Temple and Schur bounds for Mn₂Cr₂ as an open chain of 4

Sites 1, 4 are Mn²⁺ (s = 5/2); sites 2, 3 are Cr³⁺ (s = 3/2). H = Σ J Sᵢ·Sⱼ over 3 bonds (model values, cm⁻¹):
J = 12 on 3–4
J = 8 on 1–2, 2–3
Bound E(S), the lowest energy of total spin S, and find the ground state's spin.

Bounds are rounded outwards (lower ones down, upper ones up), and the squared elements w and the terms of Schur's sum are rounded up. Errors and differences come from the printed numbers.

With S(…) summing spins, H is H₀ = 8 S₁·S₂ + 12 S₃·S₄ plus V = 8 S₂·S₃. If S(1,2) and S(3,4) have spins a and b, H₀ has Kambe's levels ε = 4 a(a+1) + 6 b(b+1) − 125. Also 8 S₂·S₃ ≥ −8×(3/2)×(3/2 + 1) = −30.

By Weyl, a sector's nth level is at least its nth ε − 30; ρ is this bound for n = 2. Its first Kambe state has ⟨H⟩ = η ≥ E, where each bond of V adds J × projection factors × the dot product of the groups it joins. V's squared elements w to other states follow from 6j symbols, and only nonzero ones are listed. Temple gives E ≥ η − Σw/(ρ − η) if η < ρ. The Schur complement gives E ≥ L if L < ρ and Σ w/(ε − 30 − L) ≤ η − L.

S = 0, 4 multiplets: (a, b) = (1, 1) at ε = −105, (2, 2) at −65, (3, 3) at −5, (4, 4) at 75.
  η = −105 + 8×(−3/4)×(−3/4)×(−2) = −114, and ρ = −95.
  To (2, 2) at −65: w = 8²×1323/320 = 264.6
  Temple: E ≥ −114 − 264.6/19 ≥ −127.93.
  Schur: L = −123.34 works, as 264.6/28.34 ≤ 9.337 ≤ 9.34.

S = 1, 10 multiplets: (a, b) = (1, 1) at ε = −105, (2, 1) at −89, (1, 2) at −81, (2, 2) at −65, …
  η = −105 + 8×(−3/4)×(−3/4)×(−1) = −109.5, and ρ = −119.
  To (2, 1) at −89: w = 8²×189/256 = 47.25
  To (1, 2) at −81: w = 8²×189/256 = 47.25
  To (2, 2) at −65: w = 8²×3969/1280 = 198.45
  Temple fails, as η ≥ ρ.
  Schur: L = −125.92 works, as 47.25/6.92 + 47.25/14.92 + 198.45/30.92 ≤ 6.829 + 3.167 + 6.419 = 16.415 ≤ 16.42.

S = 2, 14 multiplets: (a, b) = (1, 1) at ε = −105, (2, 1) at −89, (1, 2) at −81, (2, 2) at −65, …
  η = −105 + 8×(−3/4)×(−3/4) = −100.5, and ρ = −119.
  To (2, 1) at −89: w = 8²×1701/1280 = 85.05
  To (1, 2) at −81: w = 8²×1701/1280 = 85.05
  To (2, 2) at −65: w = 8²×9261/6400 = 92.61
  Temple fails, as η ≥ ρ.
  Schur: L = −124.72 works, as 85.05/5.72 + 85.05/13.72 + 92.61/29.72 ≤ 14.869 + 6.199 + 3.117 = 24.185 ≤ 24.22.

S = 3, 15 multiplets: (a, b) = (2, 1) at ε = −89, (1, 2) at −81, (2, 2) at −65, (3, 1) at −65, …
  η = −89 + 8×(1/12)×(−3/4)×2 = −90, and ρ = −111.
  To (1, 2) at −81: w = 8²×3969/1600 = 158.76
  To (2, 2) at −65: w = 8²×7/160 = 2.8
  To (3, 1) at −65: w = 8²×8/7 < 73.15
  To (3, 2) at −41: w = 8²×24/25 = 61.44
  Temple fails, as η ≥ ρ.
  Schur: L = −117.85 works, as 158.76/6.85 + 2.8/22.85 + 73.15/22.85 + 61.44/46.85 ≤ 23.177 + 0.123 + 3.202 + 1.312 = 27.814 ≤ 27.85.

Diagonalization certifies −119.1079 ≤ E(0) ≤ −119.1078. Errors from that upper end, relative to η − E ≈ −114 + 119.1078 = 5.1078, with Schur and Ritz keeping the lowest Kambe states exactly:
  Weyl: ≥ −135 (311%)
  Temple: ≥ −127.93 (173%)
  1 state: ≥ −123.34 (83%), ≤ −114 (100%)
  2 states: ≥ −119.154 (0.90%), ≤ −118.93 (3.5%)
  3 states: ≥ −119.1079 (<0.01%), ≤ −119.1071 (0.014%)
Second-order perturbation theory, −114 − 264.6/40 ≈ −120.62, is too low by 30% of η − E.

For other spins Weyl gives E(4) ≥ −95 from (2, 2), E(5) ≥ −71 from (3, 2), E(6) ≥ −39 from (4, 2), and no less for the rest. That leaves S = 0, 1 and 2 open. With every sector diagonalized, E(0) ≤ −119.1078 and any other spin has E ≥ −117.089, so 0 is lowest, by at least 2.0188 cm⁻¹.